Ground-state energy in 3 dimensions of matter with the softened repulsion 1/(r² + 1)²

Identical classical particles lie in 3 dimensions at mean density 1, with the pair energy v(r) = 1/(r² + 1)². Bound e₀, the infimum of the energy per particle e over all periodic configurations, with any cell and any number of particles in it.

Bounds are rounded outwards (lower ones down, upper ones up). Gaps come from the printed bounds, and shares of the slack are rounded so that they add up.

The potential is a mixture of Gaussians, v = ∫ exp(−τr²) dμ with dμ = τ exp(−τ) dτ. Each is positive and has a positive transform, so it contributes at least the larger of 0 and [(π/τ)^(3/2) − 1]/2. So split v at τ = π into the narrow part s and the wide part w, with ŵ(k) = ∫₀^π (π/τ)^(3/2) exp(−π²k²/τ) dμ. Poisson summation gives
e = b + ½ Σ n s(r) + ½ Σ m ŵ(k),
where n is the mean number of partners at distance r, m ≥ 0 is the Bragg intensity at |k| > 0 (1 for each reciprocal vector of a lattice), and transforms use exp(−2πik·x). Both sums are nonnegative, as in Onsager's argument, so e₀ ≥ b = [ŵ(0) − w(0)]/2 ≈ (9.749305 − 0.821026)/2, which rounds down to 4.464139.

Crystals, with both sums taken over all shells and their tails bounded:
crystal | first two r (n) | ½ Σ n s | first two k (m) | ½ Σ m ŵ | e, at most
bcc | 1.091 (8), 1.26 (6) | 0.007960 | 1.122 (12), 1.587 (6) | 0.015964 | 4.48807
fcc | 1.122 (12), 1.587 (6) | 0.007902 | 1.091 (8), 1.26 (6) | 0.016251 | 4.48830
ideal hcp | 1.122 (12), 1.587 (6) | 0.00790220 | 1.029 (1.5), 1.091 (2) | 0.01628884 | 4.48834
A15 | 1 (1.5), 1.118 (6) | 0.008281 | 1 (1.5), 1.118 (6) | 0.017200 | 4.48963
simple cubic | 1 (6), 1.414 (12) | 0.010774 | 1 (6), 1.414 (12) | 0.024339 | 4.49926
diamond | 0.866 (4), 1.414 (12) | 0.017983 | 0.866 (4), 1.414 (12) | 0.048381 | 4.53051

The sums can't both be small. For any radial Schwartz function g, Σ n g(r) − Σ m ĝ(k) = ĝ(0) − g(0), so g ≤ s and ĝ ≥ −ŵ give Cohn and Kumar's bound e₀ ≥ b + [ĝ(0) − g(0)]/2. One shell, the same in r and k, satisfies this identity for every cubic in x = πr² times e⁻ˣ if 8x² − 42x + 35 = 0 and n = m = eˣ/((4/3)x − 1). The larger root is x = 4.211, so r = 1.1578 and n = 14.61. A cubic can thus gain at most (14.61/2)(0.0009773 + 0.001916), which rounds up to 0.0212. With x = πr² and y = πk², the transform takes x, x², x³ times e⁻ˣ to 1.5 − y, 3.75 − 5y + y², 13.125 − 26.25y + 10.5y² − y³ times e⁻ʸ. So
g = (−0.0675 + 0.00699x + 0.0212x² − 0.00365x³) e⁻ˣ has
ĝ = (−0.02542125 − 0.0171775y − 0.017125y² + 0.00365y³) e⁻ʸ.
Interval arithmetic proves both inequalities for this pair, which gains 0.021039375: e₀ ≥ 4.4851.

Optimized polynomials, verified in the same way. Gaps are relative to the correlation energy, 0.4467, by which the upper bound undercuts the 4.9348 of uncorrelated particles. The shells (uncertified) are the first with a weight over 0.001 in the relaxed optimum, the cheapest n, m ≥ 0 that obey Poisson's formula to that degree. No configuration need have them.
degree | r (n) | k (m) | lower bound | gap | seconds
3 | 1.158 (14.6) | 1.158 (14.6) | 4.48527 | 0.63% | 0.06
7 | 1.144 (13.5), 1.918 (33.5) | 1.144 (13.5), 1.918 (33.5) | 4.48635 | 0.39% | 0.08
11 | 1.142 (13.4), 1.886 (27.8) | 1.142 (13.4), 1.886 (27.8) | 4.48644 | 0.36% | 0.09
19 | 1.142 (13.4), 1.871 (25) | 1.142 (13.4), 1.871 (25) | 4.48647 | 0.36% | 0.1
31 | 1.142 (13.4), 1.871 (24.9) | 1.142 (13.4), 1.871 (24.9) | 4.48647 | 0.36% | 0.2
So 4.48647 ≤ e₀ ≤ 4.48807.

On the bcc crystal, the slack n (s − g)/2 or m (ŵ + ĝ)/2 of the last g is shared as 23.9% at r = 1.091, 36.5% at r = 1.26, 2.6% at r = 1.782, 6.1% at k = 1.122, 27.9% at k = 1.587, 1.0% at k = 1.944 and 2.0% farther out.

With the g of degree 31, Σ n (s − g) is at most twice the gap of 0.00160 in any configuration at least as good as the best crystal here. For r ≤ 0.9, s − g ≥ 0.0045, so a particle averages at most 0.72 partners there, where an ideal gas has 3.1.